Ising model on the simple cubic lattice: how to share the energy among clusters

The infinite simple cubic lattice consists of the integer points (x, y, z), with metric R² = x² + y² + z². Each site has a spin σ = ±1, and H = Σ J σᵢσⱼ − Σ h σᵢ, counting each pair once, with couplings labelled by symmetry class.

class | R² | example | pairs per site
1 | 1 | (0,0,0) to (1,0,0) | 3
2 | 2 | (0,0,0) to (1,1,0) | 6
3 | 3 | (0,0,0) to (1,1,1) | 4
4 | 4 | (0,0,0) to (2,0,0) | 3

Bound the ground-state energy per site, E₀, for (J₁, J₂, J₃, J₄, h) = (4, 1, 3, 1, 43), (5, 3, 2, 1, 17) and (6, 4, 3, 1, 17).

With spatial averages M = ⟨σ⟩ and C = ⟨σᵢσⱼ⟩, the energy per site is E = 3J₁C₁ + 6J₂C₂ + 4J₃C₃ + 3J₄C₄ − hM. If a cluster's energy ε averages to E over its symmetry images, then E₀ ≥ min ε. Equal shares divide each coefficient by the number of such terms in the cluster. Optimized shares, from a linear program, move weight between terms that are congruent under the lattice's symmetries. Consistent marginals also allow differences of congruent products that are not in H, which average to zero too. Every bound is checked exactly on all states. The clusters need not be nested, and a site's letter also stands for its value.

sites | cluster | terms in M, C₁, C₂, C₃, C₄ | states up to symmetry
7 | a (1,1,−1), b (0,0,0), c (2,0,0), d (1,1,0), e (0,2,0), f (2,2,0), g (1,1,1) | 7, 2, 4, 8, 5 | 36
8 | a (0,−1,0), b (−1,0,0), c (1,0,0), d (0,1,0), e (0,−1,1), f (−1,0,1), g (1,0,1), k (0,1,1) | 8, 4, 8, 8, 4 | 34
10 | a (0,0,−1), b (1,0,−1), c (0,−1,0), d (1,−1,0), e (0,0,0), f (1,0,0), g (0,1,0), k (1,1,0), l (0,0,1), m (1,0,1) | 10, 13, 16, 8, 4 | 123
12 | a (0,0,0), b (1,0,0), c (2,0,0), d (0,1,0), e (1,1,0), f (2,1,0), g (0,0,1), k (1,0,1), l (2,0,1), m (0,1,1), o (1,1,1), p (2,1,1) | 12, 20, 22, 8, 4 | 378
13 | a (−1,0,−1), b (0,0,−1), c (0,1,−1), d (−1,−1,0), e (0,−1,0), f (−1,0,0), g (0,0,0), k (1,0,0), l (0,1,0), m (1,1,0), o (0,−1,1), p (0,0,1), r (1,0,1) | 13, 18, 24, 12, 3 | 828

The 7-site cluster can be checked by hand. The table below lists its states up to symmetry, with their sums of the terms in M, C₁, C₂, C₃, C₄, and their energies.
For (4, 1, 3, 1, 43), equal shares for (M, C₁, C₂, C₃, C₄) are (−43/7, 6, 3/2, 3/2, 3/5), which gives ε₁ ≥ −236/7. Adding −(127/42)(a + g) + (257/84)(b + c + e + f) − (130/21)d, which averages to 0, gives ε₁′ ≥ −64/3.
For (5, 3, 2, 1, 17), equal shares are (−17/7, 15/2, 9/2, 1, 3/5), which gives ε₂ ≥ −239/7. Adding (85/28)(a + g) − (85/14)d − (79/140)(bc + be + cf + ef) + (79/35)ag, which averages to 0, gives ε₂′ ≥ −22.
For (6, 4, 3, 1, 17), equal shares are (−17/7, 9, 6, 3/2, 3/5), which gives ε₃ ≥ −274/7. Adding (85/28)(a + g) − (85/14)d − (11/35)(bc + be + cf + ef) + (44/35)ag, which averages to 0, gives ε₃′ ≥ −27.

abcdefg | sums of its terms | 70ε₁ | 30ε₁′ | 70ε₂ | 14ε₂′ | 70ε₃ | 14ε₃′
+++++++ | 7, 2, 4, 8, 5 | −700 | −300 | 1890 | 378 | 2800 | 560
++++++− | 5, 0, 4, 0, 3 | −1604 | −506 | 536 | −41 | 956 | 71
+++++−+ | 5, 2, 2, 4, 1 | −638 | −457 | 1152 | 262 | 1712 | 360
+++++−− | 3, 0, 2, 0, −1 | −1122 | −483 | 78 | −101 | 288 | −45
++++−−+ | 3, 2, 0, 0, 1 | −408 | −542 | 582 | 148 | 792 | 176
++++−−− | 1, 0, 0, 0, −1 | −472 | −388 | −212 | −159 | −212 | −145
+++−+++ | 5, −2, −4, 8, 5 | −2360 | −640 | −2390 | −308 | −2740 | −378
+++−++− | 3, 0, −4, 0, 3 | −1584 | −126 | −1644 | −307 | −2064 | −363
+++−+−+ | 3, −2, −2, 4, 1 | −1878 | −617 | −1868 | −172 | −2148 | −242
+++−+−− | 1, 0, −2, 0, −1 | −682 | 77 | −842 | −115 | −1052 | −143
+++−−−+ | 1, −2, 0, 0, 1 | −1228 | −522 | −1178 | −34 | −1388 | −90
+++−−−− | −1, 0, 0, 0, −1 | 388 | 352 | 128 | 79 | 128 | 93
++−+−++ | 3, 2, 0, 0, −3 | −576 | −614 | 414 | 146 | 624 | 160
++−+−+− | 1, 0, 0, 0, −5 | −640 | −460 | −380 | −161 | −380 | −161
++−+−−+ | 1, 2, −2, −4, 1 | −178 | −627 | 12 | 34 | −128 | −8
++−+−−− | −1, 0, −2, 0, −1 | 178 | −293 | −502 | −217 | −712 | −245
++−−−++ | 1, −2, 0, 0, −3 | −1396 | −594 | −1346 | −36 | −1556 | −106
++−−−+− | −1, 0, 0, 0, −5 | 220 | 280 | −40 | 77 | −40 | 77
++−−−−+ | −1, −2, 2, −4, 1 | −578 | −427 | −488 | 104 | −628 | 62
++−−−−− | −3, 0, 2, 0, −1 | 1458 | 627 | 1098 | 273 | 1308 | 329
+−−+−−+ | −1, 2, −4, −8, 5 | 220 | −640 | −390 | −78 | −880 | −176
+−−+−−− | −3, 0, −4, 0, 3 | 996 | −126 | −624 | −273 | −1044 | −329
+−−−−−+ | −3, −2, 4, −8, 5 | 240 | −260 | 370 | 244 | 300 | 230
+−−−−−− | −5, 0, 4, 0, 3 | 2696 | 974 | 2236 | 469 | 2656 | 581
−+++++− | 3, −2, 4, −8, 5 | −2340 | −640 | −650 | −300 | −720 | −314
−++++−− | 1, −2, 2, −4, 1 | −1438 | −437 | −828 | −304 | −968 | −346
−+++−−− | −1, −2, 0, 0, 1 | −368 | −162 | −838 | −306 | −1048 | −362
−++−++− | 1, 2, −4, −8, 5 | −640 | 460 | −730 | −146 | −1220 | −244
−++−+−− | −1, 2, −2, −4, 1 | 682 | 843 | 352 | 102 | 212 | 60
−++−−−− | −3, 2, 0, 0, 1 | 2172 | 1298 | 1602 | 352 | 1812 | 380
−+−+−+− | −1, −2, 0, 0, −3 | −536 | −234 | −1006 | −308 | −1216 | −378
−+−+−−− | −3, −2, −2, 4, 1 | 702 | 113 | −848 | −308 | −1128 | −378
−+−−−+− | −3, 2, 0, 0, −3 | 2004 | 1226 | 1434 | 350 | 1644 | 364
−+−−−−− | −5, 2, 2, 4, 1 | 3662 | 1753 | 2852 | 602 | 3412 | 700
−−−+−−− | −5, −2, −4, 8, 5 | 1940 | 460 | −690 | −308 | −1040 | −378
−−−−−−− | −7, 2, 4, 8, 5 | 5320 | 2280 | 4270 | 854 | 5180 | 1036

For (4, 1, 3, 1, 43), take σ = −1 only where x + y − z ≡ 0 mod 4 (4-site cell). Its moments (M, C₁, C₂, C₃, C₄) are (1/2, 0, 1/2, 0, 0), so E₀ ≤ −37/2. The table gives a lowest state of each cluster under equal shares, and its lower bounds. Gaps, in brackets, are relative to the ordering energy (a uniformly random configuration’s energy minus this one’s), 37/2. An entry “same” repeats the bound to its left.

sites | lowest state | equal | optimized | marginals
7 | +++−+++ | −236/7 (82%) | −64/3 (15%) | same
8 | +++−−+++ | −43/2 (16%) | same | same
10 | +++−++−+++ | −2559/130 (6.4%) | −132/7 (1.9%) | −37/2
12 | +−++−++−++−+ | −3904/165 (28%) | −138/7 (6.6%) | same
13 | +++++++−−++−+ | −301/13 (25%) | −138/7 (6.6%) | −286/15 (3.1%)

So E₀ = −37/2. On 7 sites equal shares pick +++−+++, which, averaged over the cluster's symmetries, gives ⟨d⟩ = −1 but ⟨a⟩ = 1, although these are congruent. On 10 sites optimized shares still allow +++++−−+−+ (4/7), +++−+++−+− (2/7) and +++−++−+++ (1/7), which give ⟨adek⟩ = 1/7 but ⟨abcg⟩ = −1/7.

For (5, 3, 2, 1, 17), take σ = −1 only at (1,1,−1), (0,−1,0), (−1,0,0), (0,0,0), (−1,1,0), (1,1,0), (−1,2,0), (1,2,0), (1,0,1), (2,1,1), (−1,2,1), (0,2,1), (1,−1,2), (−1,0,2), (0,0,2), (0,1,2), (2,1,2), (0,2,2), (2,2,2), (0,1,3), (1,0,4), (0,1,4), with periods (3,3,0), (3,0,3), (0,3,3) (54-site cell). Its moments are (5/27, −1/27, −1/9, −5/27, −1/27), so E₀ ≤ −197/27. Gaps, in brackets, are relative to the ordering energy, 197/27.

sites | lowest state | equal | optimized | marginals
7 | +++−+++ | −239/7 (368%) | −22 (202%) | same
8 | +−−+−++− | −22 (202%) | same | same
10 | ++−−++−−++ | −756/65 (59%) | −19/2 (30%) | −509/55 (27%)
12 | +−++−++−++−+ | −523/33 (117%) | −897/100 (23%) | −291/34 (17%)
13 | ++++−−−++−+−+ | −917/78 (61%) | −139/15 (27%) | −61/7 (19%)

So −291/34 ≤ E₀ ≤ −197/27. On 10 sites optimized shares still allow +++−+−+−+− (3/20), +++−+−−−++ (3/10), +++−−−−+++ (7/40), ++−−++−−++ (1/5) and +−+−++−+−+ (7/40), which give ⟨adefk⟩ = 1/40 but ⟨abceg⟩ = 13/40.

For (6, 4, 3, 1, 17), take σ = −1 only where z ≡ 0 mod 2 (2-site cell). Its moments are (0, 1/3, −1/3, −1, 1), so E₀ ≤ −11. Gaps, in brackets, are relative to the ordering energy, 11.

sites | lowest state | equal | optimized | marginals
7 | +++−+++ | −274/7 (256%) | −27 (145%) | same
8 | +−−+−++− | −27 (145%) | same | same
10 | ++−−++−−++ | −1136/65 (59%) | −13 (18%) | −133/11 (9.9%)
12 | +−++−++−++−+ | −3626/165 (99.8%) | −56/5 (1.8%) | −11
13 | ++++−−−++−+−+ | −168/13 (17%) | −652/53 (12%) | −124/11 (2.5%)

So E₀ = −11.

The linear programs for the two largest clusters took 0.2 s on 12 sites and 0.4 s on 13 sites.